Charge transfer with three strictly correlated electrons on 6 sites of a triangular lattice

A finite lattice model has three electrons, at most one per site. Along two unit vectors at 60°, the sites are A (0,0), B (1,0), C (5,0), D (6,0), E (5,1), F (6,1):

  A B       C D
             E F

The softened Coulomb pair energy 120/(r + 2) is rounded to w = 40, 32, 20, 18, 17, 16, 15, 14 at squared distances r² = 1, 3, 16, 21, 25, 31, 36, 43. For 0 ≤ x ≤ 0.8 the mean occupations are ρ = A x, B 0.2 + x, C 1 − x, D 0.6, E 0.8 − x, F 0.4. A plan is a mixture of configurations (lists of occupied sites) with these means, and V(x) is the least mean repulsion of any plan.

The pair energies are
   B  C  D  E  F
A 40 17 15 16 14
B    20 17 18 16
C       40 40 32
D          40 40
E             40

Lower bounds. For a potential u on the sites, let c be the least of repulsion minus summed u over the 20 configurations. Averaging over a plan gives V(x) ≥ c + Σ u_i ρ_i(x), a line of slope u_A + u_B − u_C − u_E. Each u below is optimal at the stated x, and a configuration that attains c is in brackets.
1. At x = 0, u = (0, 5, 50, 49, 49, 41) has c = 63 − 91 = −28 (ACF) and Σuρ = 136 − 94x, so V ≥ 108 − 94x.
2. At x = 0.8, u = (2, 7, 0, 4, 5, 2) has c = 72 − 13 = 59 (ABD) and Σuρ = 8.6 + 4x, so V ≥ 67.6 + 4x.
3. Lines 1 and 2 cross at x ≈ 0.41, where u = (0, 5, 5, 9, 3, 0) has c = 72 − 14 = 58 (ABD) and Σuρ = 13.8 − 3x, so V ≥ 71.8 − 3x.
4. Lines 1 and 3 cross at x ≈ 0.40, where u = (0, 5, 50, 49, 48, 40) has c = 72 − 99 = −27 (ACD) and Σuρ = 134.8 − 93x, so V ≥ 107.8 − 93x.

Upper bounds. At both ends, and wherever the highest line changes, a plan attains it:
x = 0: 0.6 CDE + 0.2 BCF + 0.2 CEF costs 0.6·120 + 0.2·68 + 0.2·112 = 108.
Lines 1 and 4, x = 0.2: 0.4 CDE + 0.2 ACF + 0.2 BCF + 0.2 BDE costs 0.4·120 + 0.2·63 + 0.2·68 + 0.2·75 = 89.2.
Lines 4 and 3, x = 36/90 = 0.4: 0.4 BDE + 0.2 ACD + 0.2 ACF + 0.2 BCF costs 0.4·75 + 0.2·72 + 0.2·63 + 0.2·68 = 70.6.
Lines 3 and 2, x = 4.2/7 = 0.6: 0.4 ABD + 0.2 ACF + 0.2 BCF + 0.2 BDE costs 0.4·72 + 0.2·63 + 0.2·68 + 0.2·75 = 70.
x = 0.8: 0.6 ABD + 0.2 ABF + 0.2 BCF costs 0.6·72 + 0.2·70 + 0.2·68 = 70.8.
Mixing neighbouring plans attains it in between, so V is exact throughout. Its greatest sag below its end-to-end chord is 18.8, and relative to that the largest gap was 7.0% with 2 lines and 1.1% with 3.

At a kink two potentials are optimal, so their difference stops a combination of counts n from fluctuating:
x | slope | in every optimal plan
0.2 | −94 → −93 | n(EF) = 1
0.4 | −93 → −3 | 9n(AB) + n(DF) = 10
0.6 | −3 → 4 | n(CD) = 1
For any bias b between −93 and −3, V(x) − bx is least at x = 0.4.